Five particles on a line with contact forces, of masses 1, 1, 1, 1 and 1

In the 1D continuum (ħ = 1), five particles with masses 1, 1, 1, 1 and 1 have
H = p₁²/2 + p₂²/2 + p₃²/2 + p₄²/2 + p₅²/2 − 3δ(x₁₂) − δ(x₁₃) − δ(x₁₄) − δ(x₁₅) − δ(x₂₃) − δ(x₂₄) − δ(x₂₅) − δ(x₃₄) − 6δ(x₃₅) − 6δ(x₄₅).
E is the bottom of the spectrum at zero total momentum, with no exchange symmetry imposed. Here xᵢⱼ = xᵢ − xⱼ.

Final and intermediate bounds are rounded outwards (lower ones down, upper ones up). Percentage gaps come from the printed bounds.

1. Pairs. If the momentum k is conjugate to a separation x, the lowest level of ak² − gδ(x) is −g²/(4a). A sum of such terms is at least the sum of their minima, and repulsions can be dropped. If each particle splits its kinetic energy equally among its pairs, they get a = 1/4, 1/4, 1/4, 1/4, 1/4, 1/4, 1/4, 1/4, 1/4, 1/4, and E ≥ −(9/(1/4) + 7/(1/4) + 2·36/(1/4))/4 = −88.

2. Local energy. The kinks of ψ = exp(−(1/2)(3|x₁₂| + |x₁₃| + |x₁₄| + |x₁₅| + |x₂₃| + |x₂₄| + |x₂₅| + |x₃₄| + 6|x₃₅| + 6|x₄₅|)) cancel every δ. With the particles in a given order, ψ decays along each gap at a rate that sums the coefficients across it. Let Q = Σ (change of rate at a particle)²/(its mass). With rates in units of 1/2, Hψ/ψ = −(1/8)Q. Up to symmetry, with relative multiplicities marked ×, the orders are
12345 (×2): rates 6, 6, 11, 14; Q = 6² + 5² + 3² + 14² = 266
12354 (×2): rates 6, 6, 11, 9; Q = 6² + 5² + 2² + 9² = 146
12534 (×2): rates 6, 6, 16, 9; Q = 6² + 10² + 7² + 9² = 266
13245 (×2): rates 6, 13, 11, 14; Q = 6² + 7² + 2² + 3² + 14² = 294
13254 (×2): rates 6, 13, 11, 9; Q = 6² + 7² + 2² + 2² + 9² = 174
13425 (×2): rates 6, 13, 18, 14; Q = 6² + 7² + 5² + 4² + 14² = 322
13452 (×2): rates 6, 13, 18, 6; Q = 6² + 7² + 5² + 12² + 6² = 290
13524 (×2): rates 6, 13, 13, 9; Q = 6² + 7² + 4² + 9² = 182
13542: rates 6, 13, 13, 6; Q = 6² + 7² + 7² + 6² = 170
15234 (×2): rates 6, 18, 16, 9; Q = 6² + 12² + 2² + 7² + 9² = 314
15324 (×2): rates 6, 18, 13, 9; Q = 6² + 12² + 5² + 4² + 9² = 302
31245 (×2): rates 9, 13, 11, 14; Q = 9² + 4² + 2² + 3² + 14² = 306
31254 (×2): rates 9, 13, 11, 9; Q = 9² + 4² + 2² + 2² + 9² = 186
31425 (×2): rates 9, 13, 18, 14; Q = 9² + 4² + 5² + 4² + 14² = 334
31524: rates 9, 13, 13, 9; Q = 9² + 4² + 4² + 9² = 194
34125 (×2): rates 9, 16, 18, 14; Q = 9² + 7² + 2² + 4² + 14² = 346
By Barta's inequality the worst order, 34125, gives E ≥ −(1/8)·346 = −43.25.

3. The same ψ as a trial state. An order's weight is its relative multiplicity (1 unless marked) over the product of its rates:
Σ weights = 2/5544 + 2/3564 + 2/5184 + 2/12012 + 2/7722 + 2/19656 + 2/8424 + 2/9126 + 1/6084 + 2/15552 + 2/12636 + 2/18018 + 2/11583 + 2/29484 + 1/13689 + 2/36288 ≤ 0.0032225,
Σ weights·Q = 532/5544 + 292/3564 + 532/5184 + 588/12012 + 348/7722 + 644/19656 + 580/8424 + 364/9126 + 170/6084 + 628/15552 + 604/12636 + 612/18018 + 372/11583 + 668/29484 + 194/13689 + 692/36288 ≥ 0.75413,
so E ≤ −(1/8)·0.75413/0.0032225 ≤ −29.25.

Result: −43.25 ≤ E ≤ −29.25. Relative to the trial state's total binding, 29.25, the gaps are 201% (equal shares) and 47.9% (local energy). Orders equivalent to 34125 hold 1.7% of ψ², and those equivalent to 12354, with the largest weight, hold 17.4%.

The same argument bounds each pair of fragments. Their largest Q add up to one of these values, each shown for one split:
2345 and 1: 8² + 6² + 1² + 13² = 270
1245 and 3: 8² + 3² + 3² + 8² = 146
1234 and 5: 5² + 1² + 1² + 5² = 52
345 and 12: 7² + 5² + 12² + 3² + 3² = 236
245 and 13: 7² + 7² + 1² + 1² = 100
234 and 15: 2² + 2² + 1² + 1² = 10
125 and 34: 4² + 4² + 1² + 1² = 34
124 and 35: 4² + 4² + 6² + 6² = 104
So the break-up threshold is at least −(1/8)·270 = −33.75, which is too low for −29.25 to prove binding.

Second case. Five particles with masses 1, 1, 1, 1 and 1 have
H = p₁²/2 + p₂²/2 + p₃²/2 + p₄²/2 + p₅²/2 − 2δ(x₁₂) − 4δ(x₁₃) − 4δ(x₁₄) − 2δ(x₁₅) − 4δ(x₂₃) − 4δ(x₂₄) − 2δ(x₂₅) − δ(x₃₅) − δ(x₄₅).

1. Pairs. If each particle splits its kinetic energy equally among its attractive pairs, they get a = 1/4, 7/24, 7/24, 1/4, 7/24, 7/24, 1/4, 7/24, 7/24, and E ≥ −(3·4/(1/4) + 4·16/(7/24) + 2/(7/24))/4 = −480/7 ≥ −68.58.

2. Local energy. The kinks of ψ = exp(−(1/2)(2|x₁₂| + 4|x₁₃| + 4|x₁₄| + 2|x₁₅| + 4|x₂₃| + 4|x₂₄| + 2|x₂₅| + |x₃₅| + |x₄₅|)) cancel every δ. With rates in units of 1/2, Hψ/ψ = −(1/8)Q. Up to symmetry, with relative multiplicities marked ×, the orders are
12345 (×2): rates 12, 20, 13, 6; Q = 12² + 8² + 7² + 7² + 6² = 342
12354 (×2): rates 12, 20, 13, 9; Q = 12² + 8² + 7² + 4² + 9² = 354
12534 (×2): rates 12, 20, 18, 9; Q = 12² + 8² + 2² + 9² + 9² = 374
13245 (×2): rates 12, 13, 13, 6; Q = 12² + 1² + 7² + 6² = 230
13254 (×2): rates 12, 13, 13, 9; Q = 12² + 1² + 4² + 9² = 242
13425 (×2): rates 12, 13, 14, 6; Q = 12² + 1² + 1² + 8² + 6² = 246
13452 (×2): rates 12, 13, 14, 12; Q = 12² + 1² + 1² + 2² + 12² = 294
13524 (×2): rates 12, 13, 13, 9; Q = 12² + 1² + 4² + 9² = 242
13542: rates 12, 13, 13, 12; Q = 12² + 1² + 1² + 12² = 290
15234 (×2): rates 12, 14, 18, 9; Q = 12² + 2² + 4² + 9² + 9² = 326
15324 (×2): rates 12, 14, 13, 9; Q = 12² + 2² + 1² + 4² + 9² = 246
31245 (×2): rates 9, 13, 13, 6; Q = 9² + 4² + 7² + 6² = 182
31254 (×2): rates 9, 13, 13, 9; Q = 9² + 4² + 4² + 9² = 194
31425 (×2): rates 9, 13, 14, 6; Q = 9² + 4² + 1² + 8² + 6² = 198
31524: rates 9, 13, 13, 9; Q = 9² + 4² + 4² + 9² = 194
34125 (×2): rates 9, 18, 14, 6; Q = 9² + 9² + 4² + 8² + 6² = 278
By Barta's inequality the worst order, 12534, gives E ≥ −(1/8)·374 = −46.75.

3. The same ψ as a trial state.
Σ weights = 2/18720 + 2/28080 + 2/38880 + 2/12168 + 2/18252 + 2/13104 + 2/26208 + 2/18252 + 1/24336 + 2/27216 + 2/19656 + 2/9126 + 2/13689 + 2/9828 + 1/13689 + 2/13608 ≤ 0.0018471,
Σ weights·Q = 684/18720 + 708/28080 + 748/38880 + 460/12168 + 484/18252 + 492/13104 + 588/26208 + 484/18252 + 290/24336 + 652/27216 + 492/19656 + 364/9126 + 388/13689 + 396/9828 + 194/13689 + 556/13608 ≥ 0.45626,
so E ≤ −(1/8)·0.45626/0.0018471 ≤ −30.87.

Result: −46.75 ≤ E ≤ −30.87. Relative to the trial state's total binding, 30.87, the gaps are 122% (equal shares) and 51.4% (local energy). Orders equivalent to 12534 hold 2.8% of ψ², and those equivalent to 31245, with the largest weight, hold 11.9%.

The same argument bounds each pair of fragments. Their largest Q add up to one of these values, each shown for one split:
2345 and 1: 10² + 5² + 5² = 150
1245 and 3: 8² + 4² + 3² + 9² = 170
1234 and 5: 10² + 6² + 8² + 8² = 264
345 and 12: 1² + 1² + 2² + 2² + 2² = 14
245 and 13: 6² + 1² + 5² + 4² + 4² = 94
234 and 15: 8² + 4² + 4² + 2² + 2² = 104
125 and 34: 4² + 4² = 32
124 and 35: 6² + 2² + 8² + 1² + 1² = 106
So the break-up threshold is at least −(1/8)·264 = −33, which is too low for −30.87 to prove binding.

Third case. Five particles with masses 1, 1, 1, 1 and 1 have
H = p₁²/2 + p₂²/2 + p₃²/2 + p₄²/2 + p₅²/2 − 3δ(x₁₂) − 2δ(x₁₃) − 2δ(x₁₄) − 2δ(x₂₃) − 2δ(x₂₄) − 4δ(x₃₄) − 4δ(x₃₅) − 4δ(x₄₅).

1. Pairs. If each particle splits its kinetic energy equally among its attractive pairs, they get a = 1/3, 7/24, 7/24, 7/24, 7/24, 1/4, 3/8, 3/8, and E ≥ −(9/(1/3) + 4·4/(7/24) + 16/(1/4) + 2·16/(3/8))/4 = −4855/84 ≥ −57.80.

2. Local energy. The kinks of ψ = exp(−(1/2)(3|x₁₂| + 2|x₁₃| + 2|x₁₄| + 2|x₂₃| + 2|x₂₄| + 4|x₃₄| + 4|x₃₅| + 4|x₄₅|)) cancel every δ. With rates in units of 1/2, Hψ/ψ = −(1/8)Q. Up to symmetry, with relative multiplicities marked ×, the orders are
12345 (×2): rates 7, 8, 12, 8; Q = 7² + 1² + 4² + 4² + 8² = 146
12354 (×2): rates 7, 8, 12, 12; Q = 7² + 1² + 4² + 12² = 210
12534 (×2): rates 7, 8, 16, 12; Q = 7² + 1² + 8² + 4² + 12² = 274
13245 (×2): rates 7, 15, 12, 8; Q = 7² + 8² + 3² + 4² + 8² = 202
13254 (×2): rates 7, 15, 12, 12; Q = 7² + 8² + 3² + 12² = 266
13425 (×2): rates 7, 15, 15, 8; Q = 7² + 8² + 7² + 8² = 226
13452 (×2): rates 7, 15, 15, 7; Q = 7² + 8² + 8² + 7² = 226
13524 (×2): rates 7, 15, 15, 12; Q = 7² + 8² + 3² + 12² = 266
13542: rates 7, 15, 15, 7; Q = 7² + 8² + 8² + 7² = 226
15234 (×2): rates 7, 15, 16, 12; Q = 7² + 8² + 1² + 4² + 12² = 274
15324 (×2): rates 7, 15, 15, 12; Q = 7² + 8² + 3² + 12² = 266
31245 (×2): rates 12, 15, 12, 8; Q = 12² + 3² + 3² + 4² + 8² = 242
31254 (×2): rates 12, 15, 12, 12; Q = 12² + 3² + 3² + 12² = 306
31425 (×2): rates 12, 15, 15, 8; Q = 12² + 3² + 7² + 8² = 266
31524: rates 12, 15, 15, 12; Q = 12² + 3² + 3² + 12² = 306
34125 (×2): rates 12, 16, 15, 8; Q = 12² + 4² + 1² + 7² + 8² = 274
By Barta's inequality a worst order, 31254, gives E ≥ −(1/8)·306 = −38.25.

3. The same ψ as a trial state.
Σ weights = 2/5376 + 2/8064 + 2/10752 + 2/10080 + 2/15120 + 2/12600 + 2/11025 + 2/18900 + 1/11025 + 2/20160 + 2/18900 + 2/17280 + 2/25920 + 2/21600 + 1/32400 + 2/23040 ≤ 0.0022816,
Σ weights·Q = 292/5376 + 420/8064 + 548/10752 + 404/10080 + 532/15120 + 452/12600 + 452/11025 + 532/18900 + 226/11025 + 548/20160 + 532/18900 + 484/17280 + 612/25920 + 532/21600 + 306/32400 + 548/23040 ≥ 0.52295,
so E ≤ −(1/8)·0.52295/0.0022816 ≤ −28.65.

Result: −38.25 ≤ E ≤ −28.65. Relative to the trial state's total binding, 28.65, the gaps are 102% (equal shares) and 33.5% (local energy). Orders equivalent to 31254 hold 3.4% of ψ², and those equivalent to 12345, with the largest weight, hold 16.3%.

The same argument bounds each pair of fragments. Their largest Q add up to one of these values, each shown for one split:
2345 and 1: 10² + 10² = 200
1245 and 3: 5² + 1² + 4² + 8² = 106
1234 and 5: 8² + 3² + 3² + 8² = 146
245 and 13: 2² + 4² + 6² + 2² + 2² = 64
234 and 15: 6² + 6² = 72
125 and 34: 3² + 3² + 4² + 4² = 50
124 and 35: 5² + 5² + 4² + 4² = 82
So the break-up threshold is at least −(1/8)·200 = −25, and the cluster is bound by at least 3.65.